A lower bound worked in full for NS₂, (5e, 4o)

The model geometry is C2v, with these bond lengths in Å: each N–S 1.55. Angle: S1–N–S2 152°. H is the Coulomb Hamiltonian of 5 electrons in the 4 natural orbitals of a ²A₁ CASSCF/def2-TZVP solution, with 17 inner orbitals (8 a₁, 1 a₂, 1 b₁, 7 b₂) kept full.

Orbitals (C2v labels; main atomic weights):
1 (b₁): π(N–S); N 2p 61%, S 3p 38%
2 (a₂): nonbonding π; S 3p 100%
3 (a₁): in-plane π*(N–S); N 2p 48%, S 3p 46%
4 (b₁): π*(N–S); S 3p 60%, N 2p 36%

With E_pq = Σ_σ a†_pσ a_qσ, and leaving out the constant energy of the nuclei and inner orbitals, H = Σ h_pq E_pq + ½ Σ (pq|rs)(E_pq E_rs − δ_qr E_ps). The integrals below, rounded to whole millihartrees (mEh), define this finite model, whose lower bounds say nothing about the continuum. Those not related to them by permutation symmetry are zero.
h₁₁ = −1973, h₂₂ = −1516, h₃₃ = −1690, h₄₄ = −1516, h₁₄ = 205
(11|11) = 456, (22|22) = 323, (33|33) = 397, (44|44) = 359, (11|22) = 311, (11|33) = 383, (11|44) = 377, (22|33) = 287, (22|44) = 320, (33|44) = 340
(12|12) = 67, (13|13) = 12, (14|14) = 91, (23|23) = 7, (24|24) = 106, (34|34) = 13
(11|14) = −104, (12|24) = 77, (13|34) = −6, (14|22) = 15, (14|33) = −71, (14|44) = −41

Enclose its lowest doublet energy E by a trial state and a certificate short enough to check.

Energy bounds are rounded outwards (lower ones down, upper ones up), and floors on eigenvalues and the certificate's constant are rounded down. Gaps come from the printed energies.

The determinant Φ with occupations |2210⟩ has E₀ = 2h₁₁ + 2h₂₂ + h₃₃ + (11|11) + (22|22) + 4(11|22) + 2(11|33) + 2(22|33) − 2(12|12) − (13|13) − (23|23) = −5458. These orthogonal functions have its spin:
E₄₂²Φ/2, with coupling to Φ (24|24) = 106, lies −2h₂₂ + 2h₄₄ − (22|22) + (44|44) − 4(11|22) + 4(11|44) − 2(22|33) + 2(33|44) + 2(12|12) − 2(14|14) + (23|23) − (34|34) = 352 above it
E₄₁²Φ/2, with coupling to Φ (14|14) = 91, lies −2h₁₁ + 2h₄₄ − (11|11) + (44|44) − 4(11|22) − 2(11|33) + 4(22|44) + 2(33|44) + 2(12|12) + (13|13) − 2(24|24) − (34|34) = 688 above it
On Φ and these, H − E₀ has the lower triangle [0; 106, 352; 91, 67, 688]. The coefficients 1, −0.26, −0.1 give E ≤ −5458 − 39.1608/1.0776 ≤ −5494.34. Full CI, which is numerically exact, gives E ≤ −5494.566, so the correlation energy E₀ − E is 36.566 mEh.

On 5 electrons, H is a sum over pairs of K = (h + h′)/4 + v, where h and h′ act on the pair's two electrons and v is their repulsion. A doublet has on average 4 singlet and 6 triplet pairs. Each costs at least K's lowest eigenvalue for its spin (the D condition). The normalized pair 11 has 2×(−1973)/4 + 456 = −530.5, and 12 has (−1973 − 1516)/4 + 311 ± 67. Here are K's blocks, as rounded lower triangles, each with a floor on its eigenvalues that was proved by exact elimination.
Singlet 11, 14, 22, 33, 44: [−530.5; −74.6, −404.3; 67.0, 108.9, −435.0; 12.0, −8.5, 7.0, −448.0; 91.0, 14.5, 106.0, 13.0, −399.0] ≥ −631.9
Singlet 12, 24: [−494.3; 143.3, −332.0] ≥ −577.9
Singlet 13, 34: [−520.8; −25.8, −448.5] ≥ −529.1
Singlet 23: −507.5
Triplet 12, 24: [−628.3; 10.8, −544.0] ≥ −629.7
Triplet 13, 34: [−544.8; 13.8, −474.5] ≥ −547.5
Triplet 14: at least −586.3
Triplet 23: −521.5
So E ≥ −4×631.9 − 6×629.7 = −6305.8, a gap of 2219% of the correlation energy.

Holes give the Q condition. The full shell has the Fock elements F₁₁ = −1973 + 456 + 2×311 − 67 + 2×383 − 12 + 2×377 − 91 = 455, F₂₂ = −1516 + 323 + 2×311 − 67 + 2×287 − 7 + 2×320 − 106 = 463, F₃₃ = −1690 + 397 + 2×383 − 12 + 2×287 − 7 + 2×340 − 13 = 695, F₄₄ = −1516 + 359 + 2×377 − 91 + 2×320 − 106 + 2×340 − 13 = 707 and F₁₄ = −123, and the energy tr(h + F) = −4375. Its 3 holes have −F for h and the same repulsion, and form 1.5 singlet and 1.5 triplet pairs.
Singlet 11, 14, 22, 33, 44: [1.0; −60.1, −113.0; 67.0, 108.9, −140.0; 12.0, −8.5, 7.0, −298.0; 91.0, 29.0, 106.0, 13.0, −348.0] ≥ −402.2
Singlet 12, 24: [−81.0; 153.5, −159.0] ≥ −278.4
Singlet 13, 34: [−180.0; −15.5, −348.0] ≥ −349.5
Singlet 23: −285.0
Triplet 12, 24: [−215.0; 0.5, −371.0] ≥ −371.1
Triplet 13, 34: [−204.0; 3.5, −374.0] ≥ −374.1
Triplet 14: −295.0
Triplet 23: −299.0
So E ≥ −4375 − 1.5×402.2 − 1.5×374.1 ≥ −5539.5, a gap of 123%.

Subtracting squares first does better. Let γ_pq = ⟨E_pq⟩ and Γ_pq,rs = Σ_στ ⟨a†_pσ a†_qτ a_sτ a_rσ⟩ = Γ_qp,sr = Γ_rs,pq in a real state, so that ⟨H⟩ = Σ h_pq γ_pq + ½ Σ (pr|qs) Γ_pq,rs. ‖B‖² is ⟨B†B⟩ summed over any spin components, P†_pq = a†_p↑a†_q↓ + a†_q↑a†_p↓ (one term if p = q), and σ_pq = a†_p σ a_q with Pauli's matrices.
s₁ = ‖P†₂₄ + 0.81P†₁₂‖² = 3.3122 − 0.6561γ₁₁ − 1.6561γ₂₂ − γ₄₄ − 1.62γ₁₄ + 0.6561Γ₁₂,₁₂ + 0.6561Γ₁₂,₂₁ + Γ₂₄,₂₄ + Γ₂₄,₄₂ + 1.62Γ₁₂,₂₄ + 1.62Γ₁₂,₄₂
s₂ = ‖P†₁₁ + 0.7P†₂₂ + 0.3P†₄₄‖² = 1.58 − γ₁₁ − 0.49γ₂₂ − 0.09γ₄₄ + 0.5Γ₁₁,₁₁ + 0.245Γ₂₂,₂₂ + 0.045Γ₄₄,₄₄ + 0.7Γ₁₁,₂₂ + 0.3Γ₁₁,₄₄ + 0.21Γ₂₂,₄₄
s₃ = ‖σ₁₄ + 0.46σ₁₁ − 0.12σ₄₁ + 0.05σ₃₃‖² = 0.678γ₁₁ + 0.0075γ₃₃ + 3γ₄₄ + 2.76γ₁₄ − 0.6348Γ₁₁,₁₁ − 0.046Γ₁₃,₁₃ − 0.092Γ₁₃,₃₁ − 2.0288Γ₁₄,₁₄ − 1.0144Γ₁₄,₄₁ − 0.0075Γ₃₃,₃₃ − 2.4288Γ₁₁,₁₄ + 0.72Γ₁₁,₄₄ − 0.176Γ₁₃,₃₄ − 0.088Γ₁₃,₄₃
s₄ = ‖P†₁₄ + 0.6P†₂₂ + 0.15P†₄₄‖² = 2.3825 − γ₁₁ − 0.36γ₂₂ − 1.0225γ₄₄ − 0.3γ₁₄ + Γ₁₄,₁₄ + Γ₁₄,₄₁ + 0.18Γ₂₂,₂₂ + 0.01125Γ₄₄,₄₄ + 1.2Γ₁₄,₂₂ + 0.3Γ₁₄,₄₄ + 0.09Γ₂₂,₄₄
s₅ = ‖σ₁₂ + 0.17σ₂₁‖² = 0.0867γ₁₁ + 3γ₂₂ − 2.0578Γ₁₂,₁₂ − 1.0289Γ₁₂,₂₁ − 1.02Γ₁₁,₂₂
s₆ = ‖E₁₂ + 0.99E₂₄ − 0.81E₂₁ + 0.2E₄₂‖² = 0.6561γ₁₁ + 1.04γ₂₂ + 0.9801γ₄₄ − 1.6038γ₁₄ + 1.6561Γ₁₂,₂₁ + 1.0201Γ₂₄,₄₂ − 1.62Γ₁₁,₂₂ − 1.2038Γ₁₂,₂₄ + 1.656Γ₁₄,₂₂ + 0.396Γ₂₂,₄₄
s₇ = ‖σ₁₁ − 0.44σ₁₄ − 0.26σ₃₃ + 0.05σ₄₁‖² = 3.0075γ₁₁ + 0.2028γ₃₃ + 0.5808γ₄₄ − 2.64γ₁₄ − 3Γ₁₁,₁₁ + 0.52Γ₁₃,₁₃ + 1.04Γ₁₃,₃₁ − 0.3922Γ₁₄,₁₄ − 0.1961Γ₁₄,₄₁ − 0.2028Γ₃₃,₃₃ + 2.34Γ₁₁,₁₄ + 0.132Γ₁₁,₄₄ − 0.4056Γ₁₃,₃₄ − 0.2028Γ₁₃,₄₃
s₈ = ‖σ₂₄ − 0.25σ₄₂‖² = 0.1875γ₂₂ + 3γ₄₄ − 2.125Γ₂₄,₂₄ − 1.0625Γ₂₄,₄₂ + 1.5Γ₂₂,₄₄
s₉ = ‖P†₁₁ + 0.41P†₃₃‖² = 1.1681 − γ₁₁ − 0.1681γ₃₃ + 0.5Γ₁₁,₁₁ + 0.08405Γ₃₃,₃₃ + 0.41Γ₁₁,₃₃
s₁₀ = ‖σ₄₄‖² = 3γ₄₄ − 3Γ₄₄,₄₄

In ⟨H⟩ − 101s₁ − 137s₂ − 38s₃ − 116s₄ − 20.5s₅ − 9s₆ − 8s₇ − 14.2s₈ − 24s₉ − 14.6s₁₀, these coefficients change:
constant: −3.3122×101 − 1.58×137 − 2.3825×116 − 1.1681×24 ≥ −855.4
γ₁₁: −1973 + 0.6561×101 + 137 − 0.678×38 + 116 − 0.0867×20.5 − 0.6561×9 − 3.0075×8 + 24 ≈ −1687.24
γ₂₂: −1516 + 1.6561×101 + 0.49×137 + 0.36×116 − 3×20.5 − 1.04×9 − 0.1875×14.2 ≈ −1313.37
γ₃₃: −1690 − 0.0075×38 − 0.2028×8 + 0.1681×24 ≈ −1687.87
γ₄₄: −1516 + 101 + 0.09×137 − 3×38 + 1.0225×116 − 0.9801×9 − 0.5808×8 − 3×14.2 − 3×14.6 ≈ −1497.93
γ₁₄: 410 + 1.62×101 − 2.76×38 + 0.3×116 + 1.6038×9 + 2.64×8 ≈ 539.09
Γ₁₁,₁₁: 228 − 0.5×137 + 0.6348×38 + 3×8 − 0.5×24 ≈ 195.62
Γ₁₂,₁₂: 311 − 0.6561×101 + 2.0578×20.5 ≈ 286.92
Γ₁₂,₂₁: 67 − 0.6561×101 + 1.0289×20.5 − 1.6561×9 ≈ 6.92
Γ₁₃,₁₃: 383 + 0.046×38 − 0.52×8 ≈ 380.59
Γ₁₃,₃₁: 12 + 0.092×38 − 1.04×8 ≈ 7.18
Γ₁₄,₁₄: 377 + 2.0288×38 − 116 + 0.3922×8 ≈ 341.23
Γ₁₄,₄₁: 91 + 1.0144×38 − 116 + 0.1961×8 ≈ 15.12
Γ₂₂,₂₂: 161.5 − 0.245×137 − 0.18×116 ≈ 107.06
Γ₂₄,₂₄: 320 − 101 + 2.125×14.2 ≈ 249.18
Γ₂₄,₄₂: 106 − 101 − 1.0201×9 + 1.0625×14.2 ≈ 10.91
Γ₃₃,₃₃: 198.5 + 0.0075×38 + 0.2028×8 − 0.08405×24 ≈ 198.39
Γ₄₄,₄₄: 179.5 − 0.045×137 − 0.01125×116 + 3×14.6 = 215.83
Γ₁₁,₁₄: −208 + 2.4288×38 − 2.34×8 ≈ −134.43
Γ₁₁,₂₂: 67 − 0.7×137 + 1.02×20.5 + 1.62×9 = 6.59
Γ₁₁,₃₃: 12 − 0.41×24 = 2.16
Γ₁₁,₄₄: 91 − 0.3×137 − 0.72×38 − 0.132×8 ≈ 21.48
Γ₁₂,₂₄: 154 − 1.62×101 + 1.2038×9 ≈ 1.21
Γ₁₂,₄₂: 30 − 1.62×101 = −133.62
Γ₁₃,₃₄: −12 + 0.176×38 + 0.4056×8 ≈ −2.07
Γ₁₃,₄₃: −142 + 0.088×38 + 0.2028×8 ≈ −137.03
Γ₁₄,₂₂: 154 − 1.2×116 − 1.656×9 ≈ −0.1
Γ₁₄,₄₄: −82 − 0.3×116 = −116.8
Γ₂₂,₄₄: 106 − 0.21×137 − 0.09×116 − 0.396×9 − 1.5×14.2 ≈ 41.93
Sharing each, unrounded, among its equal moments gives new integrals, and a new K.
Singlet 11, 14, 22, 33, 44: [−452.38; 0.25, −439.94; 6.59, −0.07, −442.57; 2.16, −8.49, 7.00, −447.16; 21.48, 12.71, 41.93, 13.00, −317.30] ≥ −456.42
Singlet 12, 24: [−456.31; 1.18, −442.74] ≥ −456.42
Singlet 13, 34: [−456.01; −2.16, −443.45] ≥ −456.38
Singlet 23: at least −456.31
Triplet 12, 24: [−470.15; 0.03, −464.56] ≥ −470.16
Triplet 13, 34: [−470.37; 0.10, −469.45] ≥ −470.39
Triplet 14: at least −470.18
Triplet 23: at least −470.31
So E ≥ −855.4 − 4×456.42 − 6×470.39 = −5503.42, a gap of 24%, and with the short trial state −5503.42 ≤ E ≤ −5494.34.

What each square buys, with the weights optimized afresh each time:
square | E ≥ with those up to it | E ≥ with all but it
s₁ | −6047 | −5801
s₂ | −5971 | −5763
s₃ | −5866 | −5745
s₄ | −5682.4 | −5657.3
s₅ | −5607.6 | −5615.2
s₆ | −5578.4 | −5557.6
s₇ | −5554.2 | −5578.4
s₈ | −5522.9 | −5537.4
s₉ | −5514.8 | −5519.2
s₁₀ | −5502.3 | −5514.8

A semidefinite program over all squares of aa, a†a† and a†a (DQG) certifies −5495.488 (a gap of 2.5%, in 0.02 s). Adding T1 and T2′, the sums of two squares of cubic operators whose three-electron terms cancel, gives −5494.567 (exact but for rounding).